Keeping one direction of a positive remainder for a particle on the 4-sphere

(a) A particle on the unit 4-sphere has H = −∇² + V with V = −cos²θ − 4 cos³θ (ħ²/2m = 1), where θ is the angle from a pole. E₀ is its lowest energy. Compare V with a solvable potential, then improve that bound by the Cauchy–Schwarz inequality.
(b) As in (a), with V = −2 cos²θ − 4 cos³θ.

Bounds are rounded outwards (lower ones down, upper ones up). Percentages come from the rounded numbers as printed.

(a) The ground state has no node, so work among functions of θ alone. Here ∇²ψ = ψ″ + 3ψ′ cot θ, with weight sin³θ. With c = cos θ ∈ [−1, 1], V = −4c³ − c².

Without V, H₀ has the levels n(n + 3), with φ = 1 at energy e₀ = 0 and a gap Δ = 4 above it. The remainder P = V + 5 is nonnegative,
  V + 5 = −4c³ − c² + 5 = (1 − c)[4(c + 5/8)² + 55/16] ≥ 0
and dropping it gives E₀ ≥ −5.

Keep instead P ≥ |Pφ⟩⟨Pφ|/⟨P⟩ and H₀ ≥ e₀ + Δ(1 − |φ⟩⟨φ|). Their sum exceeds e₀ by at least the lower eigenvalue δ of a 2 × 2 matrix on the span of φ and Pφ, with trace Δ + ⟨P²⟩/⟨P⟩ and determinant Δ⟨P⟩. Averaging over the normalized measure, ⟨cⁿ⁺²⟩/⟨cⁿ⟩ = (n + 1)/(n + 5) and odd moments vanish, so ⟨c²⟩ = 1/5, ⟨c⁴⟩ = 3/35 and ⟨c⁶⟩ = 1/21. Then
  ⟨P⟩ = ⟨−4c³ − c² + 5⟩ = −1/5 + 5 = 24/5
  ⟨P²⟩ = ⟨16c⁶ + 8c⁵ + c⁴ − 40c³ − 10c² + 25⟩ = 16/21 + 3/35 − 2 + 25 = 2504/105
  trace = 4 + (2504/105)/(24/5) = 565/63 and determinant = 96/5
so E₀ ≥ −5 + δ = −5 + 565/126 − √((565/126)² − 96/5) > −1.469. From above, φ itself gives E₀ ≤ −5 + 24/5 = −1/5 = −0.2.

Take ψ = 1 + c/2 + c²/4, so that ψ′ = (−c/2 − 1/2) sin θ. With the same moments,
  norm = ⟨c⁴/16 + c³/4 + 3c²/4 + c + 1⟩ = 3/560 + 3/20 + 1 = 647/560
  kinetic = ⟨−c⁴/4 − c³/2 + c/2 + 1/4⟩ = −3/140 + 1/4 = 8/35
  potential = ⟨−c⁷/4 − 17c⁶/16 − 13c⁵/4 − 19c⁴/4 − 5c³ − c²⟩ = −17/336 − 57/140 − 1/5 = −221/336
and E₀ ≤ (8/35 − 221/336)/(647/560) = −721/1941 < −0.371.

So −1.469 ≤ E₀ ≤ −0.371, a gap of 24% of the zero-point energy (4.61). Numerically (uncertified) E₀ ≈ −0.3878. On the same scale the lower bounds −5.000 and −1.469 miss it by 100% and 23%, and the upper bounds −0.200 and −0.371 by 4.1% and 0.36%. The projection recovers 77% of what dropping P lost. Temple's inequality can't use this φ and this gap, because ⟨P⟩ ≥ Δ.

(b) With c = cos θ ∈ [−1, 1], V = −4c³ − 2c².

Without V, H₀ has the levels n(n + 3), with φ = 1 at energy e₀ = 0 and a gap Δ = 4 above it. The remainder P = V + 6 is nonnegative,
  V + 6 = −4c³ − 2c² + 6 = (1 − c)[4(c + 3/4)² + 15/4] ≥ 0
and dropping it gives E₀ ≥ −6.

Averaging over the normalized measure, ⟨cⁿ⁺²⟩/⟨cⁿ⟩ = (n + 1)/(n + 5) and odd moments vanish, so ⟨c²⟩ = 1/5, ⟨c⁴⟩ = 3/35 and ⟨c⁶⟩ = 1/21. Then
  ⟨P⟩ = ⟨−4c³ − 2c² + 6⟩ = −2/5 + 6 = 28/5
  ⟨P²⟩ = ⟨16c⁶ + 16c⁵ + 4c⁴ − 48c³ − 24c² + 36⟩ = 16/21 + 12/35 − 24/5 + 36 = 3392/105
  trace = 4 + (3392/105)/(28/5) = 1436/147 and determinant = 112/5
so E₀ ≥ −6 + δ = −6 + 718/147 − √((718/147)² − 112/5) > −2.323. From above, φ itself gives E₀ ≤ −6 + 28/5 = −2/5 = −0.4.

Take ψ = 1 + c/2 + c²/2, so that ψ′ = (−c − 1/2) sin θ. With the same moments,
  norm = ⟨c⁴/4 + c³/2 + 5c²/4 + c + 1⟩ = 3/140 + 1/4 + 1 = 89/70
  kinetic = ⟨−c⁴ − c³ + 3c²/4 + c + 1/4⟩ = −3/35 + 3/20 + 1/4 = 11/35
  potential = ⟨−c⁷ − 5c⁶/2 − 6c⁵ − 13c⁴/2 − 6c³ − 2c²⟩ = −5/42 − 39/70 − 2/5 = −113/105
and E₀ ≤ (11/35 − 113/105)/(89/70) = −160/267 < −0.599.

So −2.323 ≤ E₀ ≤ −0.599, a gap of 32% of the zero-point energy (5.37). Numerically (uncertified) E₀ ≈ −0.6308. On the same scale the lower bounds −6.000 and −2.323 miss it by 100% and 32%, and the upper bounds −0.400 and −0.599 by 4.3% and 0.59%. The projection recovers 68% of what dropping P lost. Temple's inequality can't use this φ and this gap, because ⟨P⟩ ≥ Δ.